A conformal image of the disc, of degree 6

The region is the image of |z| < 1 under f = z + z²/2 + z³/3 + z⁴/8 + z⁵/10 + z⁶/12. Bound the lowest eigenvalue λ of the continuum −∇² with a hard wall.

Bounds are rounded outwards (lower ones down, upper ones up). Gaps and percentages come from the printed bounds.

Here f′ = 1 + z + z² + z³/2 + z⁴/2 + z⁵/2. As (1 − z)f′ = 1 − z³/2 − z⁶/2 has a positive real part, f is close-to-convex and so one-to-one (Kaplan). Pulled back to the disc, with z = r exp(iθ), the problem is −∇²ψ = λ|f′|²ψ. The area is π(1 + 1/2 + 1/3 + 1/16 + 1/20 + 1/24) ≤ 1.98750π, so with j = 2.4048255…, Faber–Krahn gives λ ≥ j²/1.98750 ≥ 2.909. The trial state 1 − r² gives λ ≤ 1/(1/6 + 1/24 + 1/60 + 1/480 + 1/840 + 1/1344) ≤ 4.367. The torsion function solves −∇²w₁ = |f′|² term by term:

source | term of w₁ | ∫source×w₁/π
1 | (1 − r²)/4 | 87/448
r² | (1 − r⁴)/16 | 0.068471
r⁴ | (1 − r⁶)/36 | 0.035447
r⁶/4 | (1 − r⁸)/256 | 0.005445
r⁸/4 | (1 − r¹⁰)/400 | 0.003694
r¹⁰/4 | (1 − r¹²)/576 | 0.002674
2r × cos θ | (r − r³)/4 × cos θ | 81/1120
2r³ × cos θ | (r − r⁵)/12 × cos θ | 0.037475
r⁵ × cos θ | (r − r⁷)/48 × cos θ | 0.011518
r⁷/2 × cos θ | (r − r⁹)/160 × cos θ | 0.003907
r⁹/2 × cos θ | (r − r¹¹)/240 × cos θ | 0.002829
2r² × cos 2θ | (r² − r⁴)/6 × cos 2θ | 11/504
r⁴ × cos 2θ | (r² − r⁶)/32 × cos 2θ | 0.006687
r⁶ × cos 2θ | (r² − r⁸)/60 × cos 2θ | 0.004527
r⁸/2 × cos 2θ | (r² − r¹⁰)/192 × cos 2θ | 0.001636
r³ × cos 3θ | (r³ − r⁵)/16 × cos 3θ | 3/896
r⁵ × cos 3θ | (r³ − r⁷)/40 × cos 3θ | 0.002277
r⁷ × cos 3θ | (r³ − r⁹)/72 × cos 3θ | 0.001651
r⁴ × cos 4θ | (r⁴ − r⁶)/20 × cos 4θ | 1/700
r⁶ × cos 4θ | (r⁴ − r⁸)/48 × cos 4θ | 0.001029
r⁵ × cos 5θ | (r⁵ − r⁷)/24 × cos 5θ | 1/2016

The last column adds up to m₁ ≤ 0.48289. The disc with the same torsional rigidity πm₁ has a lower level (Kohler-Jobin), so λ ≥ j²/√(8m₁) ≥ 2.9423. Iterate −∇²wₙ₊₁ = |f′|²wₙ exactly, with mₙ = ∫|f′|²wₙ/π and m₀ = area/π. Then wₙ has the energy m₂ₙ₋₁/m₂ₙ, an upper bound, and the variance m₂ₙ₋₂/m₂ₙ − (m₂ₙ₋₁/m₂ₙ)². From below, Payne–Rayner's (∫ψ)² ≥ (4π/λ)∫ψ² gives λ²ⁿ⁺¹ ≥ 4/m₂ₙ, and Temple can use λ₂ ≥ 5.81, twice Faber–Krahn's bound (Krahn–Szegő).

n | m₂ₙ₋₁ | m₂ₙ | variance | Payne–Rayner | Temple | upper | Temple's gap/upper | time so far
1 | 0.482883 | 0.157632 | 3.224 | 2.9385 | 1.889 | 3.064 | 38% | 3 ms
2 | 0.0531073 | 0.0179832 | 0.044 | 2.9473 | 2.937 | 2.9532 | 0.55% | 20 ms
3 | 0.00609501 | 0.00206612 | 0.0015 | 2.9482 | 2.94945 | 2.94998 | 0.018% | 70 ms

The best mixtures of the first two, three and four iterates put λ in [2.9429, 2.9504], [2.949841, 2.949860] and [2.949858, 2.949859]. Against the last upper bound, Faber–Krahn is 1.4% too low, and Kohler-Jobin 0.26%.